Sobolev-type inequalities for an octic potential in four dimensions

(a) A particle in four dimensions has H = −∇² + V with V = 9r⁸ (ħ²/2m = 1). E₀ is its lowest energy. Bound E₀ from below by integrals over the classically allowed region.
(b) E₀ is its lowest energy with angular momentum ℓ = 2. The rest is as in (a).
(c) E₀ is its lowest energy with angular momentum ℓ = 3. The rest is as in (a).

Bounds are rounded outwards (lower ones down, upper ones up), and integrals are rounded up. Gaps and percentages come from the rounded numbers as printed.

(a) The ground state has no node, so work among radial states. Here ∇²ψ = ψ″ + 3ψ′/r, with weight r³.

On the line, a well −v binds with energy at most κ², where κ^(2p − 1) = Cₚ∫vᵖ, C₁ = 1/2, C₂ = 3/16 and C₃ = 5/36 (Keller's sharp form of Sobolev's inequality). In the variable ln r, H ≥ μ says that the well r²(μ − V) binds with κ ≤ 1. V increases, so for μ = V(R) it is enough that Cₚ∫r^(2p − 1)(μ − V)ᵖ dr over (0, R) is at most 1.

With r = Rs, μ − V = a(1 − s⁸), where a = 9R⁸. Let Iₚ = ∫r^(2p − 1)(μ − V)ᵖ over (0, R).

I₁ = R²(2a/5) = 18R¹⁰/5. At R = 0.94 that is at most 1.94, within the allowed 2, so E₀ ≥ 9·0.94⁸ > 5.48.

I₂ = R⁴(2a²/15) = 54R²⁰/5. At R = 0.96 that is at most 4.774, within the allowed 16/3, so E₀ ≥ 9·0.96⁸ > 6.49.

I₃ = R⁶(64a³/1155) = 15552R³⁰/385. At R = 0.94 that is at most 6.312, within the allowed 36/5, so E₀ ≥ 9·0.94⁸ > 5.48.

Upper bound. The mean energy of any trial state is at least E₀. The state ψ = e^(−ar²/2) has ⟨rⁿ⁺²⟩/⟨rⁿ⟩ = (n + 4)/(2a), and kinetic energy 2a. So ⟨H⟩ = 2a + 1080/a⁴, which has a minimum near a = 4.64, and a = 5 gives E₀ ≤ 10 + 216/125 = 1466/125 < 11.73.

A more flexible state does better. Take ψ = (1 + 5r²)φ with φ = e^(−7r²/2), so that ψ′/φ = 3r − 35r³. Averaging over the normalized φ², ⟨rⁿ⁺²⟩/⟨rⁿ⟩ = (n + 4)/14, so ⟨r²⟩ = 2/7, ⟨r⁴⟩ = 6/49, ⟨r⁶⟩ = 24/343, ⟨r⁸⟩ = 120/2401, ⟨r¹⁰⟩ = 720/16807 and ⟨r¹²⟩ = 720/16807. Then
  norm = ⟨25r⁴ + 10r² + 1⟩ = 150/49 + 20/7 + 1 = 339/49
  kinetic = ⟨1225r⁶ − 210r⁴ + 9r²⟩ = 600/7 − 180/7 + 18/7 = 438/7
  potential = ⟨225r¹² + 90r¹⁰ + 9r⁸⟩ = 162000/16807 + 64800/16807 + 1080/2401 = 33480/2401
and E₀ ≤ (438/7 + 33480/2401)/(339/49) = 61238/5537 < 11.06.

So 6.49 ≤ E₀ ≤ 11.06, a gap of 42% of the zero-point energy. Numerically (uncertified) E₀ ≈ 10.823. On the same scale the lower bounds 5.48, 6.49 and 5.48 miss it by 49%, 40% and 49%, and the upper bounds 11.73 and 11.06 by 8.4% and 2.2%.

(b) Writing ψ = r²Yf(r), with Y a spherical harmonic, makes f a radial function in 8 dimensions, with ∇²f = f″ + 7f′/r and weight r⁷.

In the variable ln r, H ≥ μ says that the well r²(μ − V) binds with κ ≤ 3. V increases, so for μ = V(R) it is enough that Cₚ∫r^(2p − 1)(μ − V)ᵖ dr over (0, R) is at most 3^(2p − 1).

With r = Rs, μ − V = a(1 − s⁸), where a = 9R⁸.

I₁ = R²(2a/5) = 18R¹⁰/5. At R = 1.05 that is at most 5.865, within the allowed 6, so E₀ ≥ 9·1.05⁸ > 13.29.

I₂ = R⁴(2a²/15) = 54R²⁰/5. At R = 1.138 that is at most 143.4, within the allowed 144, so E₀ ≥ 9·1.138⁸ > 25.31.

I₃ = R⁶(64a³/1155) = 15552R³⁰/385. At R = 1.133 that is at most 1711, within the allowed 8748/5, so E₀ ≥ 9·1.133⁸ > 24.43.

Upper bound. The state f = e^(−ar²/2) has ⟨rⁿ⁺²⟩/⟨rⁿ⟩ = (n + 8)/(2a), and kinetic energy 4a. So ⟨H⟩ = 4a + 7560/a⁴, which has a minimum near a = 5.97, and a = 6 gives E₀ ≤ 24 + 35/6 = 179/6 < 29.84.

A more flexible state does better. Take f = (1 + 8r²)φ with φ = e^(−4r²), so that f′/φ = 8r − 64r³. Averaging over the normalized φ², ⟨rⁿ⁺²⟩/⟨rⁿ⟩ = (n + 8)/16, so ⟨r²⟩ = 1/2, ⟨r⁴⟩ = 5/16, ⟨r⁶⟩ = 15/64, ⟨r⁸⟩ = 105/512, ⟨r¹⁰⟩ = 105/512 and ⟨r¹²⟩ = 945/4096. Then
  norm = ⟨64r⁴ + 16r² + 1⟩ = 20 + 8 + 1 = 29
  kinetic = ⟨4096r⁶ − 1024r⁴ + 64r²⟩ = 960 − 320 + 32 = 672
  potential = ⟨576r¹² + 144r¹⁰ + 9r⁸⟩ = 8505/64 + 945/32 + 945/512 = 84105/512
and E₀ ≤ (672 + 84105/512)/29 < 28.84.

So 25.31 ≤ E₀ ≤ 28.84, a gap of 12% of the height above the bottom of the well. Numerically (uncertified) E₀ ≈ 28.493. On the same scale the lower bounds 13.29, 25.31 and 24.43 miss it by 53%, 11% and 14%, and the upper bounds 29.84 and 28.84 by 4.7% and 1.2%.

(c) Writing ψ = r³Yf(r), with Y a spherical harmonic, makes f a radial function in 10 dimensions, with ∇²f = f″ + 9f′/r and weight r⁹.

In the variable ln r, H ≥ μ says that the well r²(μ − V) binds with κ ≤ 4. V increases, so for μ = V(R) it is enough that Cₚ∫r^(2p − 1)(μ − V)ᵖ dr over (0, R) is at most 4^(2p − 1).

With r = Rs, μ − V = a(1 − s⁸), where a = 9R⁸.

I₁ = R²(2a/5) = 18R¹⁰/5. At R = 1.08 that is at most 7.773, within the allowed 8, so E₀ ≥ 9·1.08⁸ > 16.6.

I₂ = R⁴(2a²/15) = 54R²⁰/5. At R = 1.188 that is at most 338.7, within the allowed 1024/3, so E₀ ≥ 9·1.188⁸ > 35.7.

I₃ = R⁶(64a³/1155) = 15552R³⁰/385. At R = 1.189 that is at most 7275, within the allowed 36864/5, so E₀ ≥ 9·1.189⁸ > 35.9.

Upper bound. The state f = e^(−ar²/2) has ⟨rⁿ⁺²⟩/⟨rⁿ⟩ = (n + 10)/(2a), and kinetic energy 5a. So ⟨H⟩ = 5a + 15120/a⁴, which has a minimum near a = 6.55, and a = 7 gives E₀ ≤ 35 + 2160/343 = 14165/343 < 41.3.

A more flexible state does better. Take f = (1 + 24r²)φ with φ = e^(−9r²/2), so that f′/φ = 39r − 216r³. Averaging over the normalized φ², ⟨rⁿ⁺²⟩/⟨rⁿ⟩ = (n + 10)/18, so ⟨r²⟩ = 5/9, ⟨r⁴⟩ = 10/27, ⟨r⁶⟩ = 70/243, ⟨r⁸⟩ = 560/2187, ⟨r¹⁰⟩ = 560/2187 and ⟨r¹²⟩ = 5600/19683. Then
  norm = ⟨576r⁴ + 48r² + 1⟩ = 640/3 + 80/3 + 1 = 241
  kinetic = ⟨46656r⁶ − 16848r⁴ + 1521r²⟩ = 13440 − 6240 + 845 = 8045
  potential = ⟨5184r¹² + 432r¹⁰ + 9r⁸⟩ = 358400/243 + 8960/81 + 560/243 = 385840/243
and E₀ ≤ (8045 + 385840/243)/241 < 40.0.

So 35.9 ≤ E₀ ≤ 40.0, a gap of 10% of the height above the bottom of the well. Numerically (uncertified) E₀ ≈ 39.39. On the same scale the lower bounds 16.6, 35.7 and 35.9 miss it by 58%, 9.4% and 8.9%, and the upper bounds 41.3 and 40.0 by 4.8% and 1.5%.